Local energies for the four-state quantum Potts model on a star with four arms

The bonds ⟨ij⟩ are 1–2, 1–3, 1–4, 1–5. Each site has one of four colours. A bond with equal colours has energy J, and each change of one site's colour has amplitude −h. Enclose the lowest eigenvalue E₀ for
  (a) J = 3; h = 1
  (b) J = −2; h = 3

Bounds are rounded outwards (lower ones down, upper ones up). Percentages come from the rounded numbers as printed.

(a) No off-diagonal element is positive, so by Perron–Frobenius some ground state is nonnegative and has every symmetry. Up to the site permutations (2 3 4 5) and (2 3), and renaming the colours, the amplitudes (with their weights) are ψ₁ on AAAAA (4), ψ₂ on AAAAB (48), ψ₃ on AAABB (72), ψ₄ on AAABC (144), ψ₅ on AABBB (48), ψ₆ on AABBC (288), ψ₇ on AABCD (96), ψ₈ on ABBBB (12), ψ₉ on ABBBC (96), ψ₁₀ on ABBCC (72), ψ₁₁ on ABBCD (144). The weight w counts the configurations that share an amplitude. H is symmetric for the squared norm Σ wψ², and ⟨H⟩ = Σ wψ(Hψ)/Σ wψ². On the amplitudes, H acts as
  (Hψ)₁ = 12ψ₁ − 12ψ₂ − 3ψ₈
  (Hψ)₂ = −ψ₁ + 7ψ₂ − 3ψ₃ − 6ψ₄ − ψ₅ − 2ψ₉
  (Hψ)₃ = −2ψ₂ + 5ψ₃ − 4ψ₄ − 2ψ₅ − 4ψ₆ − 2ψ₁₀
  (Hψ)₄ = −2ψ₂ − 2ψ₃ + 4ψ₄ − 6ψ₆ − 2ψ₇ − ψ₁₁
  (Hψ)₅ = −ψ₂ − 3ψ₃ + 3ψ₅ − 6ψ₆ − ψ₈ − 4ψ₉
  (Hψ)₆ = −ψ₃ − 3ψ₄ − ψ₅ − ψ₆ − 2ψ₇ − ψ₉ − ψ₁₀ − 2ψ₁₁
  (Hψ)₇ = −3ψ₄ − 6ψ₆ − 3ψ₁₁
  (Hψ)₈ = −ψ₁ − 4ψ₅ − 2ψ₈ − 8ψ₉
  (Hψ)₉ = −ψ₂ − 2ψ₅ − 3ψ₆ − ψ₈ − 2ψ₉ − 3ψ₁₀ − 3ψ₁₁
  (Hψ)₁₀ = −2ψ₃ − 4ψ₆ − 4ψ₉ − ψ₁₀ − 4ψ₁₁
  (Hψ)₁₁ = −ψ₄ − 4ψ₆ − 2ψ₇ − 2ψ₉ − 2ψ₁₀ − 4ψ₁₁
The row sums are −3, −6, −9, −9, −12, −12, −12, −15, −15, −15, −15, so E₀ ≥ −15 (Gershgorin).

For any positive ψ, the lowest level is a weighted average of the entry-by-entry ratios Hψ/ψ, as the overlap of ψ with that nonnegative ground state shows. So the least ratio is a lower bound (Barta), while ⟨H⟩ is an upper bound. ψ = (2, 2, 3, 3, 3, 3, 3, 4, 4, 4, 4) gives Hψ = (−12, −26, −27, −26, −40, −40, −39, −54, −53, −54, −53), with ratios of about −6, −13, −9, −8.67, −13.33, −13.33, −13, −13.5, −13.25, −13.5, −13.25. The least gives E₀ ≥ −27/2 = −13.5, and ⟨H⟩ = (−96 − 2496 − 5832 − 11232 − 5760 − 34560 − 11232 − 2592 − 20352 − 15552 − 30528)/(16 + 192 + 648 + 1296 + 432 + 2592 + 864 + 192 + 1536 + 1152 + 2304) ≤ −12.4939.

ψ = (4, 4, 5, 5, 7, 7, 7, 11, 10, 10, 10) gives Hψ = (−33, −48, −65, −64, −91, −88, −87, −134, −130, −128, −127), with ratios of about −8.25, −12, −13, −12.8, −13, −12.57, −12.43, −12.18, −13, −12.8, −12.7. The least gives E₀ ≥ −13, and ⟨H⟩ = (−528 − 9216 − 23400 − 46080 − 30576 − 177408 − 58464 − 17688 − 124800 − 92160 − 182880)/(64 + 768 + 1800 + 3600 + 2352 + 14112 + 4704 + 1452 + 9600 + 7200 + 14400) ≤ −12.7089.

Hence −13 ≤ E₀ ≤ −12.7089, a gap of 2.3% of the trial energy's depth below the best unsymmetrized configuration (at 0). Numerically (uncertified) E₀ ≈ −12.7135, so the lower bound has 98% of the slack.

(b) Now
  (Hψ)₁ = −8ψ₁ − 36ψ₂ − 9ψ₈
  (Hψ)₂ = −3ψ₁ − 12ψ₂ − 9ψ₃ − 18ψ₄ − 3ψ₅ − 6ψ₉
  (Hψ)₃ = −6ψ₂ − 7ψ₃ − 12ψ₄ − 6ψ₅ − 12ψ₆ − 6ψ₁₀
  (Hψ)₄ = −6ψ₂ − 6ψ₃ − 10ψ₄ − 18ψ₆ − 6ψ₇ − 3ψ₁₁
  (Hψ)₅ = −3ψ₂ − 9ψ₃ − 2ψ₅ − 18ψ₆ − 3ψ₈ − 12ψ₉
  (Hψ)₆ = −3ψ₃ − 9ψ₄ − 3ψ₅ − 14ψ₆ − 6ψ₇ − 3ψ₉ − 3ψ₁₀ − 6ψ₁₁
  (Hψ)₇ = −9ψ₄ − 18ψ₆ − 11ψ₇ − 9ψ₁₁
  (Hψ)₈ = −3ψ₁ − 12ψ₅ − 6ψ₈ − 24ψ₉
  (Hψ)₉ = −3ψ₂ − 6ψ₅ − 9ψ₆ − 3ψ₈ − 6ψ₉ − 9ψ₁₀ − 9ψ₁₁
  (Hψ)₁₀ = −6ψ₃ − 12ψ₆ − 12ψ₉ − 3ψ₁₀ − 12ψ₁₁
  (Hψ)₁₁ = −3ψ₄ − 12ψ₆ − 6ψ₇ − 6ψ₉ − 6ψ₁₀ − 12ψ₁₁
The row sums are −53, −51, −49, −49, −47, −47, −47, −45, −45, −45, −45, so E₀ ≥ −53.

ψ = (6, 5, 5, 5, 4, 4, 4, 4, 4, 4, 4) gives Hψ = (−264, −249, −221, −218, −200, −200, −197, −186, −183, −186, −183), with ratios −44, −49.8, −44.2, −43.6, −50, −50, −49.25, −46.5, −45.75, −46.5, −45.75. The least gives E₀ ≥ −50, and ⟨H⟩ = (−6336 − 59760 − 79560 − 156960 − 38400 − 230400 − 75648 − 8928 − 70272 − 53568 − 105408)/(144 + 1200 + 1800 + 3600 + 768 + 4608 + 1536 + 192 + 1536 + 1152 + 2304) = −7377/157 ≤ −46.9872.

ψ = (13, 12, 11, 11, 10, 10, 10, 9, 9, 9, 9) gives Hψ = (−617, −564, −515, −515, −470, −470, −470, −429, −429, −429, −429), with ratios of about −47.46, −47, −46.82, −46.82, −47, −47, −47, −47.67, −47.67, −47.67, −47.67. The least gives E₀ ≥ −143/3 ≥ −47.6667, and ⟨H⟩ = (−32084 − 324864 − 407880 − 815760 − 225600 − 1353600 − 451200 − 46332 − 370656 − 277992 − 555984)/(676 + 6912 + 8712 + 17424 + 4800 + 28800 + 9600 + 972 + 7776 + 5832 + 11664) ≤ −47.1265.

Hence −47.6667 ≤ E₀ ≤ −47.1265, a gap of 1.4% of the trial energy's depth below the best unsymmetrized configuration (at −8). Numerically E₀ ≈ −47.1306, so the lower bound has over 99% of the slack.